Raising a lower bound a few operators at a time: 8 electrons in 6 orbitals of MnCl₄⁺

MnCl₄⁺, tetrahedral at the metal. We keep 8 electrons in 6 localized ROHF/def2-SVP orbitals of the triplet, and freeze the other 84. Filled in the mean field: 1 = s(Cl2), 2 = d(Mn), 3 = p(Cl2) + p(Cl5). Half filled: 4 = d′(Mn), 5 = dxz(Mn). Empty: 6 = p(Cl2) + p(Cl3) − p(Cl4) − p(Cl5).

Let a_p and b_p remove an up and a down electron from orbital p, and E_pq = a_p†a_q + b_p†b_q. Then H = Σ h_pq E_pq + ½ Σ (pq|rs) (E_pq E_rs − δ_qr E_ps) is defined by these rounded integrals, with h_pq = h_qp and (pq|rs) = (qp|rs) = (rs|pq). Any others are set to zero. That can drop small repulsion integrals, apart from their mean field, which we add to h. With that and the rounding, this H is only a model of the active space. Energies are in millihartree.
h11 = −3043, h22 = −4302, h33 = −2482, h44 = −4203, h55 = −4163, h66 = −2236, h12 = −1, h15 = −73, h25 = 9, h34 = −205, h36 = −86, h46 = −66
(11|11) = 641, (11|22) = 207, (11|33) = 227, (11|44) = 209, (11|55) = 210, (11|66) = 235, (22|22) = 889, (22|33) = 263, (22|44) = 788, (22|55) = 780, (22|66) = 231, (33|33) = 340, (33|44) = 263, (33|55) = 262, (33|66) = 244, (44|44) = 844, (44|55) = 798, (44|66) = 233, (55|55) = 825, (55|66) = 232, (66|66) = 247
(13|13) = 20, (14|14) = 2, (15|15) = 3, (16|16) = 26, (24|24) = 39, (25|25) = 38, (34|34) = 9, (35|35) = 2, (36|36) = 89, (45|45) = 18, (46|46) = 7
(11|15) = −18, (11|25) = −3, (11|34) = 28, (11|36) = 92, (11|46) = 26, (22|15) = 21, (22|34) = 41, (33|15) = 2, (33|25) = −2, (33|34) = −10, (33|36) = −75, (33|46) = 20, (44|15) = 22, (44|34) = 45, (55|15) = 22, (55|34) = 41, (66|15) = 2
(13|14) = 6, (13|16) = 23, (14|16) = 7, (23|24) = 3, (34|36) = 18, (36|46) = −8

E₀ is the lowest energy of this finite-basis H for 8 electrons with total spin 1. ⟨H⟩ is linear in the moments γ_pq = ⟨E_pq⟩ and Γ(pq|rs) = ⟨E_pq E_rs⟩ − δ_qr γ_ps, the spin-free one- and two-electron reduced density matrices (RDMs). As H is real, we can take the state to be real, with γ_pq = γ_qp and Γ(pq|rs) = Γ(rs|pq) = Γ(qp|sr). Minimizing ⟨H⟩ over all values of the moments that meet a chosen set of necessary conditions is a semidefinite program, and gives a lower bound (the variational 2-RDM method, or bootstrap).

Our operators are the excitations E_pq, the triplet excitations M_pq = √6 b_p†a_q, the singlet pairs S_pq = b_q a_p + b_p a_q, the triplet pairs T_pq = √6 a_q a_p, the hole pairs S† and T†, and c_p = √2 a_p and c†. The square roots only clear fractions. Averaging a state over all directions of its spin leaves γ and Γ unchanged, so we always do so, for trial states too. Then γ and Γ determine the averages of our operators' products. Normal ordering gives
⟨E_pq†E_rs⟩ = δ_pr γ_qs + Γ(qp|rs)
⟨M_pq†M_rs⟩ = 3δ_pr γ_qs − Γ(qp|rs) − 2Γ(qs|rp)
⟨S_pq†S_rs⟩ = Γ(pr|qs) + Γ(ps|qr)
⟨T_pq†T_rs⟩ = Γ(pr|qs) − Γ(ps|qr)

The N-representability conditions that we impose are:
- Sum rules, two for the number of electrons and one for the total spin: Σ γ_pp = 8, Σ_r Γ(pq|rr) = 7γ_pq and Σ Γ(pq|qp) = −20.
- Box bounds: 0 ≤ γ_pp ≤ 2, 0 ≤ Γ(pp|qq) ≤ 4, and any other γ is within ±1 and Γ within ±2.
- ⟨A†A⟩ ≥ 0 for each single operator A above.
- The square O†O has ⟨O†O⟩ ≥ 0 for every real combination O of the operators in a chosen basis, so that their moment matrix ⟨A†B⟩ is positive semidefinite. It has a block for each type of operator, and the constant 1 counts as type E. Complete blocks give the P (S, T), Q (S†, T†) and G (E, M) conditions.

This H is small enough to diagonalize, so we do that first. To make a trial state, we take the main kets of the exact lowest state, and optimize and round their amplitudes. This trial state, which we don't normalize, gives an upper bound. In its kets, pq creates the singlet pair a_p†b_q† + a_q†b_p†, pp creates a_p†b_p†, and a lone p creates a_p†.
ψ = 20|11 22 33 4 5⟩ − 12|11 22 66 4 5⟩ + 5|11 22 34 5 6⟩ − 5|11 22 35 4 6⟩ + 3|11 22 33 5 6⟩ − 2|11 22 44 5 6⟩ − 2|11 22 66 3 5⟩
Its energy is U ≈ −17745.371. The orbitals hold 2.00, 2.00, 1.37, 0.99, 1.00 and 0.65 electrons, each rounded separately. By the gap we mean U minus the lower bound, and by a gain or loss a rise or fall of the lower bound. We also solve with complete blocks beforehand, and use that bound and E₀ to judge our progress and decide when to stop.

We start with the operators that come nearest to annihilating ψ, those whose ⟨A†A⟩ in ψ is under 0.1 times its average over all states with this number and spin:
Block E: E12, E13, E14, E15, E16, E21, E23, E24, E25, E26, E45, E54
Block M: M11, M12, M13, M14, M15, M16, M21, M22, M23, M24, M25, M26
Block S: S44, S45, S55
Block S†: all but S33†, S34†, S35†, S36†, S44†, S46†, S56† and S66†
Block T†: all but T34†, T35†, T36†, T45†, T46† and T56†
Block c†: c1†, c2†
The bound is then −19911.

At each step we look for single operators or small groups that would rule out the current minimizer, and shortlist them, mainly by cheap estimates that use ψ. We try each candidate by solving again, and keep the one that raises the bound most per operator. Those that we show or work through are picked afterwards: the winner, and a sample that favours large gains and violations. Choices are made before rounding, and ties or very near ties are broken arbitrarily. Gains, losses and computed bounds follow from the rounded gaps, so a very small gain or loss shows as zero. Moments, matrix entries, weights and other diagnostics are each rounded from unrounded values, so they can disagree in the last digits, or show as zero when small. Numbers are computed in floating point unless they are called proved. Proved bounds are rounded outwards, and the windows between them come from the printed numbers. By the minimizer we mean the optimal moments, taken near their analytic centre if they aren't unique.

The dual solution is a certificate: it writes ⟨H⟩ as the bound plus nonnegative terms, such as weighted squares. A term's slack is its value in ψ, so the slacks add up to the gap and show where the bound, or ψ, falls short. In a tight certificate, an operator's square can therefore have a large weight only if the operator nearly annihilates ψ. A certificate's split into squares isn't unique, so squares that we quote in different places can come from different splits. In tables, O combines the new operators, and perhaps some already in the basis, so that its square has a negative average at the minimizer.

Step 1. The gap is 2166. We try 29 candidates, and show 9.
Terms with most slack, taking at most one from each block: 150(2 − Γ(33|36)) has 259; the square of T45† with weight 108 has 217; 150(1 + γ36) has 166.
The off-diagonal moments that lower the minimizer's energy most, relative to ψ, are Γ(11|36) = −2 (0.21 in ψ; coefficient 184 in ⟨H⟩, counting every term with this moment), Γ(33|36) = 2 (0.27 in ψ; coefficient −150 in ⟨H⟩) and Γ(34|44) = −2 (−0.04 in ψ; coefficient 90 in ⟨H⟩).
add | O | ⟨O†O⟩ | in ψ | gain
E31 | E31 + 0.8 E13 + 0.8 E16 | −5.4 | 0.63 | 151
M61 | M61 − 0.8 M13 − 0.8 M14 | −16 | 4.1 | 166
E61 | E61 + 0.8 E13 + 0.8 E16 | −5.4 | 1.4 | 166
M31 | M31 − 0.8 M13 − 0.8 M14 | −16 | 1.9 | 151
M41 | M41 − 0.8 M13 − 0.8 M14 | −16 | 3.0 | 55
M51 | M11 + 0.6 M51 | −2.5 | 1.1 | 2
S34 | S34 + S44 | −8.0 | 0.73 | 79
S34†, S36† | S34† + S36† + 0.9 S11† | −24 | 0.5 | 312
S36† | S11† + S36† | −8.0 | 0.15 | 92
We keep M61. The new certificate has M61 in the square of M13 + 0.57 M16 + 0.3 M14 − 0.17 M61, with weight 44, and its cross terms with M61 supply all of the coefficient 46 of Γ(13|16) in ⟨H⟩.

Step 2. The gap is 2000. We try 30 candidates, and show 7.
Slack in each block or other part of the certificate, leaving out any that rounds to zero: box bounds 1452, single operators 540, M 5, S† 3.
The minimizer has Γ(34|44) = −2 (−0.04 in ψ; coefficient 90 in ⟨H⟩), Γ(33|44) = 1.04, Γ(34|43) = −1.00 and Γ(44|44) = 0.00. For O = S34 + S44,
⟨O†O⟩ = [Γ(33|44) + Γ(34|43)] + 2Γ(44|44) + 4Γ(34|44) = 0.04 + 0.00 − 8.00 = −7.96, against 0.73 in ψ.
Adding S34 would constrain Γ(34|44), whose box-bound term has slack 77. It gains 79.
Other candidates:
add | O | ⟨O†O⟩ | in ψ | gain
E42 | E24 + 0.8 E42 | −2.6 | 0.65 | 86
M31 | M14 − 0.8 M31 | −7.7 | 1.2 | 64
M34, M36 | M34 − 0.9 M36 | −12 | 1.8 | 96
M41 | M14 − 0.8 M41 | −7.7 | 1.9 | 31
S33†, S34†, S36†, S46† | S33† − S36† − 0.7 S34† + 0.6 S46† | −33 | 0.9 | 1026
S33†, S44† | S11† + S33† + S44† | −24 | 0.8 | 144
We keep S33†, S34†, S36† and S46†. The new certificate has S33† in the square of S33† − 0.4 S36† − 0.27 S34† + 0.1 S46† + …, with weight 94, and its cross terms with S33† supply all of the coefficient −150 of Γ(33|36) in ⟨H⟩.

Step 3. The gap is 974. We try 29 candidates, and show 8.
Terms with most slack: the square of T45† with weight 115 has 230; the square of S66† with weight 68 has 152; 66(2 − Γ(34|66)) has 126.
Off the diagonal, the energy is lowered most by γ34 = 1 (0.05 in ψ; coefficient −410 in ⟨H⟩), Γ(34|44) = −2 (−0.04 in ψ; coefficient 90 in ⟨H⟩), γ15 = 1 (0.00 in ψ; coefficient −146 in ⟨H⟩) and γ46 = 1.00 (−0.06 in ψ; coefficient −132 in ⟨H⟩).
The minimizer has Γ(25|66) = −2 (0.00 in ψ; coefficient 0 in ⟨H⟩), γ55 = 1.01, γ66 = 1, Γ(25|52) = −1.01 and Γ(66|66) = 0. For O = E25 + 0.8 E66,
⟨O†O⟩ = [γ55 + Γ(25|52)] + 0.64[γ66 + Γ(66|66)] + 1.6Γ(25|66) = 0.00 + 0.64 − 3.20 = −2.56, against 0.68 in ψ.
Adding E66 would constrain Γ(25|66), whose box-bound term has slack 6. It gains 7.
Other candidates:
add | O | ⟨O†O⟩ | in ψ | gain
E42 | E24 + 0.8 E42 | −2.6 | 0.65 | 75
M42 | M24 − 0.8 M42 | −7.7 | 1.9 | 75
M52 | M12 + 0.6 M52 | −2.5 | 1.1 | 2
M53 | M23 + 0.9 M53 | −6.3 | 1.5 | 1
S22 | S44 + 0.6 S22 | −3.3 | 1.5 | 65
S44† | S44† + 0.9 S34† | −10 | 0.1 | 125
S66† | S33† + S66† | −7.9 | 0.38 | 213
We keep S66†.

Step 4. The gap is 761. We try 29 candidates, and show 10.
Slack by part: box bounds 305, single operators 251, S† 205.
The minimizer has Γ(24|24) = −2 (0.00 in ψ; coefficient 39 in ⟨H⟩), γ22 = 2.00, γ44 = 1.01 and Γ(24|42) = −1.01. For O = E24 + 0.8 E42,
⟨O†O⟩ = [γ44 + Γ(24|42)] + 0.64[γ22 + Γ(24|42)] + 1.6Γ(24|24) = 0.00 + 0.63 − 3.20 = −2.57, against 0.65 in ψ.
Adding E42 would constrain Γ(24|24), whose box-bound term has slack 78. It gains 74.
Other candidates:
add | O | ⟨O†O⟩ | in ψ | gain
M41 | M14 − 0.8 M41 | −7.7 | 1.9 | 4
M42 | M24 − 0.8 M42 | −7.7 | 1.9 | 74
M43, M44 | M43 − 0.8 M44 | −12 | 3.3 | 23
M52 | M12 + 0.6 M52 | −2.5 | 1.1 | 2
S15 | S55 − 0.8 S15 | −2.5 | 0.64 | 2
S22 | S44 + 0.6 S22 | −3.3 | 1.5 | 65
S66 | S44 + S66 | −8.0 | 0.86 | 14
S44† | S44† + 0.9 S34† | −10 | 0.1 | 138
T45† | T14† − T45† | −4.6 | 2.0 | 2
We keep S44†, which puts a singlet pair into d′(Mn).

Step 5. The gap is 623. We try 29 candidates, and show 11.
Terms with most slack: the square of S66† − 0.49 S36† − 0.49 S33† + 0.11 S34† + … with weight 45 has 204; the square of T45† with weight 96 has 194; 66(2 − Γ(34|66)) has 126.
(a) The minimizer has Γ(34|66) = 2 (0.09 in ψ; coefficient 0 in ⟨H⟩), Γ(36|64) = −0.95 (−0.06 in ψ; coefficient −16 in ⟨H⟩), Γ(33|66) = 0.00, Γ(36|63) = 0.00, Γ(44|66) = 1.49 and Γ(46|64) = −1.00. For O = T36 − 0.7 T46,
⟨O†O⟩ = [Γ(33|66) − Γ(36|63)] + 0.49[Γ(44|66) − Γ(46|64)] − 1.4[Γ(34|66) − Γ(36|64)] = 0.00 + 1.22 − 4.13 = −2.91, against 0.62 in ψ.
Adding T36 and T46 gains 86.
(b) The minimizer has Γ(33|34) = 1.21 (0.06 in ψ; coefficient −20 in ⟨H⟩), Γ(33|33) = 0.06 (1.15 in ψ), Γ(33|44) = 1.50 and Γ(34|43) = −0.01. For O = S33 − 0.8 S34,
⟨O†O⟩ = 2Γ(33|33) + 0.64[Γ(33|44) + Γ(34|43)] − 3.2Γ(33|34) = 0.12 + 0.95 − 3.87 = −2.80, against 2.7 in ψ.
Adding S33 and S34 gains 19, and separately they gain 0 and 13.
(c) The minimizer has Γ(15|22) = 2.00 (0.00 in ψ; coefficient 42 in ⟨H⟩), γ22 = 2.00, Γ(11|22) = 3.98, Γ(12|21) = −1.99, Γ(12|25) = −1.00, Γ(22|55) = 2.00 and Γ(25|52) = −1.00. For O = M12 + 0.6 M52,
⟨O†O⟩ = [3γ22 − 2Γ(11|22) − Γ(12|21)] + 0.36[3γ22 − 2Γ(22|55) − Γ(25|52)] − 1.2[Γ(12|25) + 2Γ(15|22)] = 0.03 + 1.08 − 3.60 = −2.49, against 1.1 in ψ.
Adding M52 gains 2. The new minimizer satisfies this square mainly by moving Γ(15|22) from 2.00 to 0.21.
Gains from other candidates: the constant → 2; E33 → 2; E52 → 2; E66 → 6; M53 → 1; M56 → 3; S34 → 13; S56† → 0.
We keep T36 and T46.

Step 6. The gap is 537. We try 33 candidates, and show 6.
Off the diagonal, the energy is lowered most by γ34 = 1.00 (0.05 in ψ; coefficient −410 in ⟨H⟩), γ15 = 1 (0.00 in ψ; coefficient −146 in ⟨H⟩), γ46 = 1 (−0.06 in ψ; coefficient −132 in ⟨H⟩) and Γ(11|15) = 1.00 (0.00 in ψ; coefficient −36 in ⟨H⟩).
Gains from some candidates: E66 → 6; M53 → 1; M56 → 3; S34 → 26; S35† → 0; T45† → 3.
A larger group can help where its members can't. So when progress is slow, we may also add many of a block's operators at once, and repeatedly drop those that the certificate needs least. Of the groups along the way that are small enough for one step (never over 14) and keep over 15% of the gain that the pruning starts with, we take the one that gains most per operator. Blocks that are hardly violated or lack fewer than four operators are left out. A dash means that the operators added gain too little to be worth pruning, or that pruning left no such group.
block | lowest eigenvalue if complete | missing operators | gain from all | group left by pruning | its gain | per operator
E | −5.6 | 25 | 527 | 1, E22, E34, E44, E55 | 476 | 95
M | −6.3 | 23 | 54 | – | – | –
S | −3.7 | 18 | 51 | – | – | –
T | −2.5 | 13 | 7 | – | – | –
T† | −6.0 | 6 | 46 | – | – | –
c | −0.39 | 6 | 0 | – | – | –
c† | −0.58 | 4 | 3 | – | – | –
We keep the constant, E22, E34, E44 and E55.

Step 7. The gap is 60.5. We try 29 candidates, and show 8.
The minimizer has Γ(25|33) = 2 (0.00 in ψ; coefficient −4 in ⟨H⟩), γ33 = 1.47, γ55 = 1.00, Γ(25|52) = −1.00 and Γ(33|33) = 1.47. For O = E25 − 0.5 E33,
⟨O†O⟩ = [γ55 + Γ(25|52)] + 0.25[γ33 + Γ(33|33)] − Γ(25|33) = 0.00 + 0.74 − 2.00 = −1.26, against 0.63 in ψ.
Adding E33 gains 18.6.
Other candidates:
add | O | ⟨O†O⟩ | in ψ | gain
E33, E46 | E46 − 0.8 E44 + 0.5 E33 | −4.4 | 0.33 | 31.0
E53 | E54 − 0.7 E53 | −1.1 | 0.50 | 0.0
E66 | E25 + 0.9 E66 | −3.2 | 0.86 | 18.6
M56 | M26 − 0.9 M56 | −6.7 | 0.85 | 3.8
T34 | T36 + 0.8 T34 | −4.5 | 1.1 | 5.8
T34†, T36† | T34† + T36† | −13 | 0.9 | 9.1
T35† | T23† + 0.8 T35† | −2.8 | 0.47 | 0.0
We keep E33, which counts the electrons in p(Cl2) + p(Cl5).

Step 8. The gap is 41.9. We try 29 candidates, and show 9.
Slack by part: box bounds 21.9, single operators 2.4, E 8.7, S 0.1, S† 8.3, T 0.5.
Terms with most slack: 5.8(2 − Γ(11|34)) has 11; the square of E44 + 0.92 E55 + 0.86 E22 − 3.93 + … with weight 270 has 8.
(a) The minimizer has γ46 = 1.00 (−0.06 in ψ; coefficient −132 in ⟨H⟩) and Γ(44|46) = 1.00 (0.03 in ψ; coefficient 0 in ⟨H⟩). For A = E46, B = E44 and C = E33,
⟨A†A⟩ = γ66 + Γ(46|64) = 0.01
⟨A†B⟩ = γ46 + Γ(44|46) = 2.00, ⟨B†B⟩ = γ44 + Γ(44|44) = 0.99
⟨A†C⟩ = Γ(33|46) = −1.53, ⟨B†C⟩ = Γ(33|44) = 1.46, ⟨C†C⟩ = γ33 + Γ(33|33) = 2.88
So O = A − 0.8B + 0.5C has ⟨O†O⟩ = −4.5, against 0.33 in ψ.
Adding E46 would constrain Γ(46|55) and Γ(22|46), whose box-bound terms have slack 4.8 + 2.1 = 6.9. It gains 12.4.
(b) The minimizer has Γ(44|46) = 1.00 (0.03 in ψ; coefficient 0 in ⟨H⟩), Γ(44|44) = 0, Γ(44|66) = 0.55 and Γ(46|64) = −0.54. For O = S44 − S46,
⟨O†O⟩ = 2Γ(44|44) + [Γ(44|66) + Γ(46|64)] − 4Γ(44|46) = 0.00 + 0.01 − 4.00 = −3.99, against 0.13 in ψ.
Adding S46 gains 3.9.
(c) The minimizer has Γ(34|44) = 0.98 (−0.04 in ψ; coefficient 90 in ⟨H⟩), γ34 = 1.00 (0.05 in ψ; coefficient −410 in ⟨H⟩), γ33 = 1.48, γ44 = 0.99 and Γ(34|43) = 0.04. For O = E44 − 0.9 E43,
⟨O†O⟩ = [γ44 + Γ(44|44)] + 0.81[γ33 + Γ(34|43)] − 1.8[γ34 + Γ(34|44)] = 0.99 + 1.23 − 3.56 = −1.34, against 1.7 in ψ.
Adding E43 would constrain Γ(22|34), whose box-bound term has slack 0.8. It gains 13.2.
Gains from other candidates: E36 → 6.8; S34 → 9.3; S35 → 0.0; T34 → 5.9; T34† and T36† → 9.2; T36† and T46† → 6.2.
We keep E43, which moves an electron from p(Cl2) + p(Cl5) to d′(Mn).

Step 9. The gap is 28.74. We try 29 candidates, and show 7.
Slack by part: box bounds 10.2, single operators 4.0, E 5.6, S† 8.3, T 0.6.
The minimizer has Γ(46|55) = 2 (−0.06 in ψ; coefficient 0 in ⟨H⟩), Γ(33|46) = −1.44 (−0.18 in ψ; coefficient 40 in ⟨H⟩), γ33 = 1.33, γ55 = 1.00, γ66 = 0.66, Γ(33|33) = 1.01, Γ(33|55) = 1.31, Γ(46|64) = −0.50 and Γ(55|55) = 0.02. For O = E46 − 0.8 E55 + 0.5 E33,
⟨O†O⟩ = [γ66 + Γ(46|64)] + 0.64[γ55 + Γ(55|55)] + 0.25[γ33 + Γ(33|33)] − 1.6Γ(46|55) + Γ(33|46) − 0.8Γ(33|55) = 0.16 + 0.65 + 0.59 − 3.20 − 1.44 − 1.05 = −4.29, against 0.36 in ψ.
Adding E46 gains 9.92.
Other candidates:
add | O | ⟨O†O⟩ | in ψ | gain
E53 | E54 − 0.6 E53 | −0.22 | 0.38 | 0.04
E63 | E63 − 0.9 E43 | −1.1 | 1.9 | 3.03
E64 | E64 − 0.9 E55 + 0.6 E33 | −4.6 | 0.74 | 9.26
M33, M46, M66 | M46 + 0.8 M66 + 0.5 M33 | −7.3 | 1.6 | 2.69
S46 | S44 − S46 | −3.8 | 0.13 | 3.21
T34†, T36† | T34† + T36† | −12 | 0.9 | 8.57
We keep E46. The new certificate has E46 in the square of E46 + 0.98 E33 + 0.41 E22 − 2.66 + …, with weight 2.9.

Steps 10 to 12, showing only what we keep:
step | gap | add | O | ⟨O†O⟩ | in ψ | gain
10 | 18.82 | E36, E63 | E36 − E55 + 0.9 E44 + 0.7 E63 | −1.5 | 0.26 | 5.42
11 | 13.40 | E64 | E33 + 0.7 E46 − 0.6 E22 + 0.6 E64 | −0.12 | 0.75 | 2.89
12 | 10.51 | S36, S46, S66 | S66 − 0.9 S46 + 0.8 S36 | −0.58 | 0.45 | 3.29

With 23 operators added, the bound is −17752.59 and the gap is 7.22. We stop here to keep the program small.

If a square averages to −v at the minimizer, forcing it up to zero should raise the bound by about kv²/2, where k is its stiffness. A new operator often gains more than that, since it allows other squares too. One extra solve gives the stiffness of every square: 1/k = gᵀ(∇²Φ)⁻¹g, where g is the gradient of that average with respect to the independent moments, and Φ = −μ Σ log det is the interior-point solver's barrier, summed over the blocks and scalar inequalities, at the central path's point with μ = gap/200. These estimates can be a poor guide, so we leave them out at steps where box bounds account for much of the gap.

To judge what completing one block would gain, we can add up kv²/2 over the negative eigenvectors that it would have at the last minimizer:
block | lowest eigenvalue | Σ kv²/2 | gain
E | −0.16 | <0.01 | 0.30
M | −1.4 | 0.34 | 0.43
S | −0.14 | 0.89 | 1.57
S† | −0.050 | <0.01 | 0.06
T | −0.39 | 0.14 | 0.14
T† | −0.44 | 0.01 | 0.21
Completing every block, which gives all of P, Q and G, would leave a gap of 5.09. Adding the T1 and T2 conditions as well, ⟨O†O + OO†⟩ ≥ 0 for every cubic O, would leave 0.560.

To see which of the first 11 choices still matter, we take each out of the final basis in turn:
operators | gain when added | loss if removed now
M61 | 166 | 0.00
S33†, S34†, S36†, S46† | 1026 | 102.7
S66† | 213 | 18.17
S44† | 138 | 87.3
T36, T46 | 86 | 0.00
1, E22, E34, E44, E55 | 476 | 477
E33 | 18.6 | 9.75
E43 | 13.2 | 2.37
E46 | 9.92 | 0.15
E36, E63 | 5.42 | 10.19
E64 | 2.89 | 2.49

The sum-of-squares certificate for the conditions that we chose, rounded to rational numbers and verified in exact arithmetic, proves E₀ ≥ −17752.60. These are some of its main squares:
weight | operator | slack
261 | E44 + 0.95 E55 + 0.9 E22 − 3.79 + … | 2.3
149 | S11† + 0.08 S36† + 0.04 S66† + 0.03 S33† + … | 0.02
36 | S36† − 0.53 S33† + 0.34 S34† − 0.18 S66† + … | 0.8
24 | S36 + 0.66 S66 − 0.37 S46 + 0.03 S55 + … | 1.2
23 | S33† + 0.54 S66† + 0.33 S46† + 0.08 S44† + … | 0.5
20 | E36 + 0.62 E63 − 0.58 E33 + 0.36 + … | 0.5
Since S11† puts an electron into the nearly full s(Cl2), it nearly annihilates ψ, and its square averages to about 0 there.
To see why S36† and S33† go together, note that S36†|11 22 34 5 6⟩ = −0.5 S33†|11 22 66 4 5⟩ and S36†|11 22 35 4 6⟩ = 0.5 S33†|11 22 66 4 5⟩. In ψ, |11 22 34 5 6⟩, |11 22 35 4 6⟩ and |11 22 66 4 5⟩ have amplitudes 5, −5 and −12, so they cancel in S36† − 0.42 S33†. Its square averages to 0.010 in ψ, against 0.15 for S36† alone.
Note that S36|11 22 34 5 6⟩ = 0.5 S66|11 22 66 4 5⟩ and S36|11 22 35 4 6⟩ = −0.5 S66|11 22 66 4 5⟩. In ψ, |11 22 34 5 6⟩, |11 22 35 4 6⟩ and |11 22 66 4 5⟩ have amplitudes 5, −5 and −12, so they cancel in S36 + 0.42 S66. Its square averages to 0.0081 in ψ, against 0.16 for S36 alone.

With the trial state, we have proved −17752.60 ≤ E₀ ≤ −17745.37, a window of 7.23. Our earlier diagonalization gave E₀ ≈ −17745.90, so the lower bound is off by 6.70 and the upper by 0.53.